The mixture A₂₀B₄ in a one-dimensional trap, with Gaussian forces

20 bosons A of mass 1 and four bosons B of mass 6 move in ℝ, each with p²/2m + ½mx² (ħ = ω = 1). A pair at distance r has V = 0 for AA, V = −0.4 exp(−r²) for AB and V = 0.2 exp(−r²) for BB. E is the ground-state energy.

Bounds, including those on the pairs' levels, are rounded outwards (lower ones down, upper ones up). The gap and percentages come from the printed numbers.

The total mass is 20 + 24 = 44. Post's identity makes H − 1/2 a sum of pair terms ½wp² + ½kr² + V, with k = mm′/44 and w = (m + m′)²/(44mm′). Bazley's projection certifies their levels.
pair | number | k | w | √(wk) | first order | level ≥
AA | 190 | 1/44 | 1/11 | 0.04545 | 0.0227 + 0 | 0.0227
AB | 80 | 3/22 | 49/264 | 0.15909 | 0.0795 − 0.2717 | −0.2192
BB | 6 | 9/11 | 1/11 | 0.2727 | 0.1364 + 0.1732 | 0.3075
So E ≥ 0.5 + 190 × 0.0227 − 80 × 0.2192 + 6 × 0.3075 = −10.8780.

The internal kinetic energy of A₂₀ and B₄ can be reshared, since any normalized mix of pᵢ − P/N, pⱼ − P′/N′ and two species' relative momentum is conjugate to r, with P and P′ their total momenta. A share s from N bosons of total mass M gives like pairs w = 4s/M, and n unlike pairs √w = Σ√(s(N − 1)²/Mn) + √((M + M′)²/44MM′n). A gives 0.19 (was 5/11) to AA and 0.81 (was 6/11) to AB; B gives 0.82 (was 5/11) to AB and 0.18 (was 6/11) to BB (0.30 s to optimize).
pair | w, rounded down | √(wk) | first order | level ≥
AA | 0.19 × 1/5 ≥ 0.038000 | 0.02939 | 0.0147 + 0 | 0.0146
AB | [√(0.81 × 361/1600) + √(0.82 × 3/640) + √(11/9600)]² ≥ 0.27389 | 0.19326 | 0.0966 − 0.2573 | −0.1866
BB | 0.18 × 1/6 ≥ 0.030000 | 0.15667 | 0.0783 + 0.1832 | 0.2599
Now E ≥ 0.5 + 190 × 0.0146 − 80 × 0.1866 + 6 × 0.2599 = −10.0946.

From above take exp(−½Σar²), with a = 0.026 for AA, 0.26 for AB and 0.82 for BB. A pair has ⟨r²⟩ = (1/2)R and ⟨exp(−r²)⟩ = (1 + R)^(−1/2), where R is its resistance in a network of conductances a. Modes within A have stiffness 20 × 0.026 + 4 × 0.26 = 1.56 and within B have stiffness 20 × 0.26 + 4 × 0.82 = 8.48. Energies are rounded up.
pair | R | (1/4)a(1/m + 1/m′) | (1/4)kR | ⟨V⟩ | all such pairs
AA | 2/1.56 ≈ 1.282 | 0.013000 | 0.007285 | 0 | 3.854150
AB | (19/20)/1.56 + (3/4)/8.48 + 1/20.80 ≈ 0.7455 | 0.075834 | 0.025415 | −0.302761 | −16.120960
BB | 2/8.48 ≈ 0.235849 | 0.068334 | 0.048242 | 0.179907 | 1.778898
With the centre of mass, E ≤ −9.9879.

So −10.0946 ≤ E ≤ −9.9879. The gap 0.1067 is 0.42% of the trial state's Σ|⟨V⟩| = 25.3, and resharing closed 88% of Post's. Gaussians of the unrounded widths overshoot the reshared levels by totals of 0.0180 for AA, 0.0882 for AB and 0.0003 for BB, leaving 0.0002 for the trial state's extra kinetic energy and rounding. Attraction wins, as E is below the free 12. Without the trap this state has internal energy −14.194 or less, so some of the atoms bind by themselves.

Changing only AB gives:
V for AB | A's share to AB | Post | reshared | upper
0.4 exp(−r²) | 0.44 | 30.410 | 30.470 | 32.919
−0.2 exp(−r²) | 0.71 | 1.514 | 1.776 | 1.833
−0.8 exp(−r²) | 0.89 | −37.142 | −35.095 | −34.941